Limits on short-range order in an alloy on the triangular lattice

The infinite triangular lattice consists of the integer points (x, y), with metric R² = x² + xy + y². A fraction θ of the sites hold solute atoms (n = 1), and the rest host atoms (n = 0). Each symmetry class of pairs has a mean P = ⟨nᵢnⱼ⟩ and a Warren–Cowley parameter α = (P − θ²)/(θ − θ²).

class | R² | example | pairs per site
1 | 1 | (0,0) to (1,0) | 3
2 | 3 | (0,0) to (1,1) | 3
4 | 7 | (0,0) to (2,1) | 6
5 | 9 | (0,0) to (3,0) | 3

Bound α₅ from both sides, over all arrangements with (θ, α₁, α₂, α₄) = (1/2, 0.6, 0.8, 0.5), (1/5, −0.25, 0.7, −0.2), (1/5, 0.6, 0.5, 0.15), (1/2, 0.15, 0.2, 0.3) or (1/2, 0.15, 0.4, 0.2).

An inequality that holds in every state of a small cluster can be averaged over all the cluster's symmetry images. That makes it a linear constraint on the moments (θ, P₁, P₂, P₄, P₅) in any configuration, periodic or not. Below, a, b, c, … are the values on a cluster's sites, in order, and brackets give the classes of their pairs. Coexisting domains of periodic structures attain any weighted mean of their moments.

For (1/2, 0.6, 0.8, 0.5), P = (1 + α)/4.
On the equilateral triangle a (0,0), b (1,0), c (0,1) [all pairs in class 1], the integer N = a+b+c has ⟨N⟩ = 3θ and ⟨N²⟩ = 3θ + 6P₁, so (N−1)(N−2) ≥ 0 gives L₁ = 1 − 3θ + 3P₁ ≥ 0.
P₁ = (3θ + L₁ − 1)/3 ≥ 1/6, so α₁ ≥ −1/3. Let I be solute atoms only where x − y ≡ 0 mod 3 (3-site √3×√3 cell), with moments (1/3, 0, 1/3, 0, 1/3). Let II be host atoms only where x − y ≡ 0 mod 3 (3-site √3×√3 cell), with moments (2/3, 1/3, 2/3, 1/3, 2/3). The mixture (1/2) I + (1/2) II attains it.
On (0,0), (1,0) [in class 1], L₂ = ⟨b(1−a)⟩ = θ − P₁ ≥ 0.
P₁ = θ − L₂ ≤ 1/2, so α₁ ≤ 1. Let III be the pure host, with moments (0, 0, 0, 0, 0). Let IV be the pure solute, with moments (1, 1, 1, 1, 1). The mixture (1/2) III + (1/2) IV attains it.

Now fix α₁ = 0.6, so that P₁ = 2/5.
On the triangle a (0,0), b (1,0), c (1,1) [ab, bc in class 1; ac in 2], (a−b+c)(a−b+c−1) ≥ 0 gives L₃ = θ − 2P₁ + P₂ ≥ 0.
P₂ = 2P₁ + L₃ − θ ≥ 3/10, so α₂ ≥ 1/5. Let V be solute atoms only where y ≡ 0, 1 mod 4 (4-site cell), with moments (1/2, 1/3, 1/6, 1/6, 1/3). The mixture (1/5) III + (3/5) V + (1/5) IV attains it.
On (0,0), (1,1) [in class 2], L₄ = ⟨b(1−a)⟩ = θ − P₂ ≥ 0.
P₂ = θ − L₄ ≤ 1/2, so α₂ ≤ 1. The mixture (2/5) III + (3/10) II + (3/10) IV attains it.

Now fix α₂ = 0.8, so that P₁ = 2/5 and P₂ = 9/20.
On (0,0), (1,0), (2,1) [ab in 1; bc in 2; ac in 4], (a−b+c)(a−b+c−1) ≥ 0 gives L₅ = θ − P₁ − P₂ + P₄ ≥ 0.
P₄ = P₁ + P₂ + L₅ − θ ≥ 7/20, so α₄ ≥ 2/5. Let VI be solute atoms only where y ≡ 0, 1, 2 mod 6 (6-site cell), with moments (1/2, 7/18, 5/18, 1/6, 1/6). The mixture (19/80) III + (9/40) I + (9/40) VI + (5/16) IV attains it.
On the sites of L₅, (a+b−c)(a+b−c−1) ≥ 0 gives L₆ = θ + P₁ − P₂ − P₄ ≥ 0.
P₄ = θ + P₁ − P₂ − L₆ ≤ 9/20, so α₄ ≤ 4/5. Let VII be solute atoms only where x − y ≡ 0, 1 mod 4 (4-site cell), with moments (1/2, 1/6, 1/3, 1/3, 1/6). The mixture (7/20) III + (3/10) VII + (7/20) IV attains it.

Now fix α₄ = 0.5, so that P₁ = 2/5, P₂ = 9/20 and P₄ = 3/8.
On (0,0), (3,0), (1,1) [ac, bc in 2; ab in 5], (a+b−c)(a+b−c−1) ≥ 0 gives L₇ = θ − 2P₂ + P₅ ≥ 0.
P₅ = 2P₂ + L₇ − θ ≥ 2/5, so α₅ ≥ 3/5. Let VIII be solute atoms only where x − y ≡ 0, 1, 2, 3, 4, 5 mod 12 (12-site cell), with moments (1/2, 7/18, 1/3, 2/9, 1/6). The mixture (1/4) III + (3/20) I + (3/40) VII + (9/40) VIII + (3/10) IV attains it.
On (0,0), (3,0), (0,1) [ac in 1; bc in 4; ab in 5], (b+c−a)(b+c−a−1) ≥ 0 gives L₈ = θ − P₁ + P₄ − P₅ ≥ 0.
P₅ = θ − P₁ + P₄ − L₈ ≤ 19/40, so α₅ ≤ 9/10. The mixture (11/40) III + (9/40) I + (3/20) V + (7/20) IV attains it. These bounds on α₅ span 15% of a lone pair's range, −1 to 1. They rule out α₅ = 0.

For (1/5, −0.25, 0.7, −0.2), P = (1 + 4α)/25, so P₁ = 0, P₂ = 19/125 and P₄ = 1/125.
P₅ = 2P₂ + L₇ − θ ≥ 13/125, so α₅ ≥ 2/5. Let IX be solute atoms only where x − y ≡ 0, 3 mod 10 (10-site cell), with moments (1/5, 0, 2/15, 0, 1/15). Let X be solute atoms only where x − y ≡ 0, 3 mod 7 (7-site cell), with moments (2/7, 0, 4/21, 1/21, 2/21). The mixture (23/125) III + (12/25) IX + (21/125) X + (21/125) I attains it.
On a (0,−1), b (−1,0), c (1,0), d (2,0), e (1,1), f (0,2) [ab, cd, ce, de, ef in 1; ac, cf in 2; bc, df in a further class 3, with R² = 4; ad, ae, be, bf in 4; af, bd in 5], N = c+d+e+f−a−b has ⟨N⟩ = 2θ and ⟨N²⟩ = 6θ + 10P₁ − 8P₄ − 4P₅, so N(N−1) ≥ 0 gives L₉ = 2θ + 5P₁ − 4P₄ − 2P₅ ≥ 0.
P₅ = (2θ + 5P₁ − 4P₄ − L₉)/2 ≤ 23/125, so α₅ ≤ 9/10. Let XI be solute atoms only where 2x − y ≡ 0 mod 7 (7-site √7×√7 cell), with moments (1/7, 0, 0, 1/14, 0). Let XII be solute atoms only at (0,0), (1,1), with periods (3,0), (0,3) (9-site 3×3 cell), with moments (2/9, 0, 1/9, 0, 2/9). The mixture (6/25) III + (14/125) XI + (36/125) XII + (9/25) I attains it. These bounds on α₅ span 40% of a lone pair's range, −1/4 to 1. They rule out α₅ = 0.

For (1/5, 0.6, 0.5, 0.15), P = (1 + 4α)/25, so P₁ = 17/125, P₂ = 3/25 and P₄ = 8/125.
On the centred triangle a (0,0), b (3,0), c (1,1), d (0,3) [ac, bc, cd in 2; ab, ad, bd in 5], N = a+b−c+d has ⟨N⟩ = 2θ and ⟨N²⟩ = 4θ − 6P₂ + 6P₅, so N(N−1) ≥ 0 gives L₁₀ = θ − 3P₂ + 3P₅ ≥ 0.
P₅ = (3P₂ + L₁₀ − θ)/3 ≥ 4/75, so α₅ ≥ 1/12. Let XIII be solute atoms only where 3x − 4y ≡ 0, 1, 3, 4, 7, 8, 11, 30, 33, 34 mod 37 (37-site √37×√37 cell), with moments (10/37, 19/111, 11/111, 1/37, 1/111). Let XIV be solute atoms only where x − y ≡ 0, 1, 2, 3, 4 mod 11 (11-site cell), with moments (5/11, 1/3, 3/11, 5/33, 4/33). The mixture (319/650) III + (51/650) IX + (333/3250) XIII + (539/3250) XIV + (264/1625) VIII attains it.
On a (1,−1), b (0,0), c (2,0), d (3,0), e (0,1), f (0,2), g (1,2), add these lines, whose means follow the arrows:
  3b + 2c + g → 6θ
  −fg − 2(be + cd) − 3ab → −8P₁
  2ae − 2(ac + ce) → −2P₂
  3ad + 2de + af + bg + df → 8P₄
  −ag − 3bd → −4P₅
  2bc − (bf + dg) → 0, in class 3
Over 2⁷ states the least sum is 0, so L₁₁ = 3θ − 4P₁ − P₂ + 4P₄ − 2P₅ ≥ 0.
P₅ = (3θ − 4P₁ − P₂ + 4P₄ − L₁₁)/2 ≤ 12/125, so α₅ ≤ 7/20. Let XV be solute atoms only where y ≡ 0, 1 mod 5 (5-site cell), with moments (2/5, 4/15, 2/15, 1/15, 2/15). The mixture (74/125) III + (3/250) I + (3/25) XV + (27/125) VI + (3/50) II attains it. These bounds on α₅ span 21% of a lone pair's range, −1/4 to 1. They rule out α₅ = 0.

For (1/2, 0.15, 0.2, 0.3), P = (1 + α)/4, so P₁ = 23/80, P₂ = 3/10 and P₄ = 13/40.
On (0,0), (3,0), (0,3) [all pairs in class 5], (a+b+c−1)(a+b+c−2) ≥ 0 gives L₁₂ = 1 − 3θ + 3P₅ ≥ 0.
P₅ = (3θ + L₁₂ − 1)/3 ≥ 1/6, so α₅ ≥ −1/3. Let XVI be solute atoms only at (2,−1), (−1,0), (0,0), (4,0), (−1,1), (3,1), (4,1), (0,2), (1,2), with periods (3,3), (−3,6) (27-site 3√3×3√3 cell), with moments (1/3, 7/81, 1/9, 16/81, 0). Let XVII be host atoms only at (2,−1), (−1,0), (0,0), (4,0), (−1,1), (0,1), (4,1), (1,2), (0,5), with periods (3,3), (−3,6) (27-site 3√3×3√3 cell), with moments (2/3, 34/81, 4/9, 43/81, 1/3). The mixture (273/800) XVI + (57/800) VII + (219/800) VIII + (3/10) XVII + (11/800) IV only reaches −63/200.
On a cluster of 19 sites, optimized weights (not listed), checked on all 2¹⁹ states, give L₁₃ = 37θ + 70P₁ − P₂ − 70P₄ − 36P₅ ≥ 0.
P₅ = (37θ + 70P₁ − P₂ − 70P₄ − L₁₃)/36 ≤ 623/1440, so α₅ ≤ 263/360. Let XVIII be solute atoms only where 2x − y ≡ 0, 3 mod 7 (7-site √7×√7 cell), with moments (2/7, 1/21, 1/21, 1/6, 1/21). Let XIX be solute atoms only at (0,0), (2,0), (0,1), (0,2), with periods (3,0), (0,3) (9-site 3×3 cell), with moments (4/9, 5/27, 1/9, 5/27, 4/9). The mixture (357/1300) XVIII + (57/520) I + (81/208) XIX + (3/104) VII + (79/400) IV only reaches 7/10. These bounds on α₅ span 53% of a lone pair's range, −1 to 1.

For (1/2, 0.15, 0.4, 0.2), P = (1 + α)/4, so P₁ = 23/80, P₂ = 7/20 and P₄ = 3/10.
P₅ = 2P₂ + L₇ − θ ≥ 1/5, so α₅ ≥ −1/5. Let XX be solute atoms only where x − y ≡ 0, 1, 3, 5, 8, 10 mod 12 (12-site cell), with moments (1/2, 1/6, 1/3, 2/9, 1/6). The mixture (1/20) III + (9/160) XX + (9/20) VII + (63/160) VIII + (1/20) IV attains it.
On a cluster of 19 sites, optimized weights (not listed), checked on all 2¹⁹ states, give L₁₄ = 9θ + 16P₁ − 16P₄ − 9P₅ ≥ 0.
P₅ = (9θ + 16P₁ − 16P₄ − L₁₄)/9 ≤ 43/90, so α₅ ≤ 41/45. The mixture (13/360) III + (21/200) XVIII + (13/48) I + (3/8) XIX + (767/3600) IV only reaches 9/10. These bounds on α₅ span 56% of a lone pair's range, −1 to 1.

The searches whose results were kept took 3 s.